Exactly solvable pieces for the spin-3/2 Heisenberg model on a modulated simple cubic lattice, J = (−1/2, 1/2, 1, 1)

Spins 3/2 sit on an infinite simple cubic lattice with a periodic pattern of couplings. Its 3D cell has eight sites (A1 to A4, B1 to B4), and B3(0,0,1) is B3 shifted by (0,0,1) cells. Each cell's 24 bonds form four symmetry classes:
class 1, J₁ = −1/2: A1–A2, A1–A3, A2–A4, A3–A4 (making squares)
class 2, J₂ = 1/2: B1–B3, B1–B3(0,0,1), B1–B4, B1–B4(0,−1,0), B2–B3, B2–B3(0,1,0), B2–B4, B2–B4(0,0,−1) (making sheets)
class 3, J₃ = 1: A1–A2(0,1,0), A1–A3(0,0,1), A2–A4(0,0,1), A3–A4(0,1,0) (making squares)
class 4, J₄ = 1: A1–B3(−1,1,0), A1–B4, A2–B1, A2–B2(−1,0,0), A3–B1(−1,1,−1), A3–B2, A4–B3, A4–B4(−1,0,−1) (making chains)
H = Σ J Sᵢ·Sⱼ counts each bond once, with ħ = 1. Bound the ground-state energy per site, e.

Decimal bounds are rounded outwards (lower ones down, upper ones up). Gaps and percentages come from the printed numbers.

Let cₖ be the mean of ⟨S·S⟩ over class k. The classes have 1/2, 1, 1/2 and 1 bonds per site, so e = −(1/4)c₁ + (1/2)c₂ + (1/2)c₃ + c₄. An operator inequality on a small piece, averaged over its symmetry copies, constrains c₁, c₂, c₃ and c₄ in any state. Minimizing e under such constraints gives a lower bound. A piece's sites are numbered as listed, and a sum of spins shares its letter with its quantum number.

Single bonds allow −15/4 ≤ c₁, c₂, c₃, c₄ ≤ 9/4, so e ≥ −129/16, with the optimum c = (9/4, −15/4, −15/4, −15/4).

Stars.
(a) On the four-arm star {A1, B4, A2(0,1,0), A3(0,0,1), B3(−1,1,0)}, K = S₂+S₃+S₄+S₅ and T = S₁+K give S₁·K = (1/2)T(T+1) − (1/2)K(K+1) − 15/8, with minimum −21/2 at (K, T) = (6, 9/2) (next −9 at (5, 7/2), then −15/2 at (4, 5/2)). Its bonds 1–3, 1–4 (class 3) and 1–2, 1–5 (class 4) give 2c₃ + 2c₄ ≥ −21/2, which the last optimum's −15 violates.
(b) The four-arm star {B1, A2, B3, B4, A3(1,−1,1)} has the levels of (a). Its bonds 1–3, 1–4 (class 2) and 1–2, 1–5 (class 4) give 2c₂ + 2c₄ ≥ −21/2, which the last optimum's −15 violates.
By c₁ ≤ 9/4, (a) and (b), e = (1/4)(−c₁) + (1/4)(2c₃ + 2c₄) + (1/4)(2c₂ + 2c₄) ≥ −9/16 − 21/8 − 21/8 = −93/16, now at c = (9/4, −9/4, −9/4, −3).

Complete multipartite pieces.
(c) On the square {A1, B1(0,1,0), B4, A2(0,1,0)} (opposite corners first), K = S₁+S₂, L = S₃+S₄ and T = K+L give K·L = (1/2)T(T+1) − (1/2)L(L+1) − (1/2)K(K+1), with minimum −12 at (K, L, T) = (3, 3, 0) (next −11 at (3, 3, 1)). Its bonds 2–3 (class 2), 1–4 (class 3) and 1–3, 2–4 (class 4) give c₂ + c₃ + 2c₄ ≥ −12, which the last optimum's −21/2 satisfies.
They gain nothing, as c = (9/4, −9/4, −9/4, −3) still satisfies all 6 inequalities kept for these pieces. The others aren't listed here.

Trial states give upper bounds.
Put A2, A3, B3 and B4 down and A1, A4, B1 and B2 up in every cell. Then 4 of 4, 8 of 8, 4 of 4 and 8 of 8 bonds are antiparallel, so c = (−9/4, −9/4, −9/4, −9/4) and e ≤ −63/16 = −3.9375.
On each antiparallel bond of class 3 or 4, with i up and j down, now apply exp(−2iθ SˣᵢSʸⱼ), and write s = sin θ, u = cos θ. These gates commute, and a partner of spin S shortens a site's mean spin by u^(2S). Summing 2S over a site's partners gives m = 12 (A1, A2, A3, A4) and 6 (B1, B2, B3, B4). With g = uᵐ⁻¹, a gated bond's ⟨S·S⟩ is multiplied by gᵢgⱼ + s(gᵢ + gⱼ), and any other's by u^(2S) for each partner that its ends don't share:
  c₁ = −(9/4)u²⁴
  c₂ = −(9/4)u¹²
  c₃ = −(9/4)u²² − (9/2)su¹¹
  c₄ = −(9/4)u¹⁶ − (9/4)su⁵ − (9/4)su¹¹
At s = 0.1, c ≈ (−1.9944, −2.1183, −2.4403, −2.5085) and e ≤ −4.2892.

Each row keeps the pieces above it, except in the last column. Gaps run from the exact fractions above to the −4.2892 of the gated state, relative to its magnitude.
pieces added | inequalities kept for these pieces (the strongest for each left side) | e ≥ | gap | e ≥ from these and single bonds
single bonds | 8 | −8.0625 | 88% | −8.0625
stars | 21 | −5.8125 | 36% | −5.8125
complete multipartite pieces | 6 | −5.8125 | 36% | −6.5625
The last column also rests on:
  for complete multipartite pieces, e = (1/4)(−c₁) + (1/2)(c₂ + c₃ + 2c₄) ≥ −9/16 − 6 = −105/16
Of the inequalities kept in all rows together, 24 aren't printed above, as no bound in the table needs them.

So −5.8125 ≤ e ≤ −4.2892. The gated state leaves slack 4.2444 in c₁ ≤ 9/4, 0.6024 in (a) and 1.2464 in (b). Multiplied by 1/4, 1/4 and 1/4, that is 70%, 10% and 20% of the gap of 1.5233. With e ≤ −4.2892, the inequalities above force c₂ ≤ 1.547; c₃ ≤ 1.547; c₄ ≤ 0.024.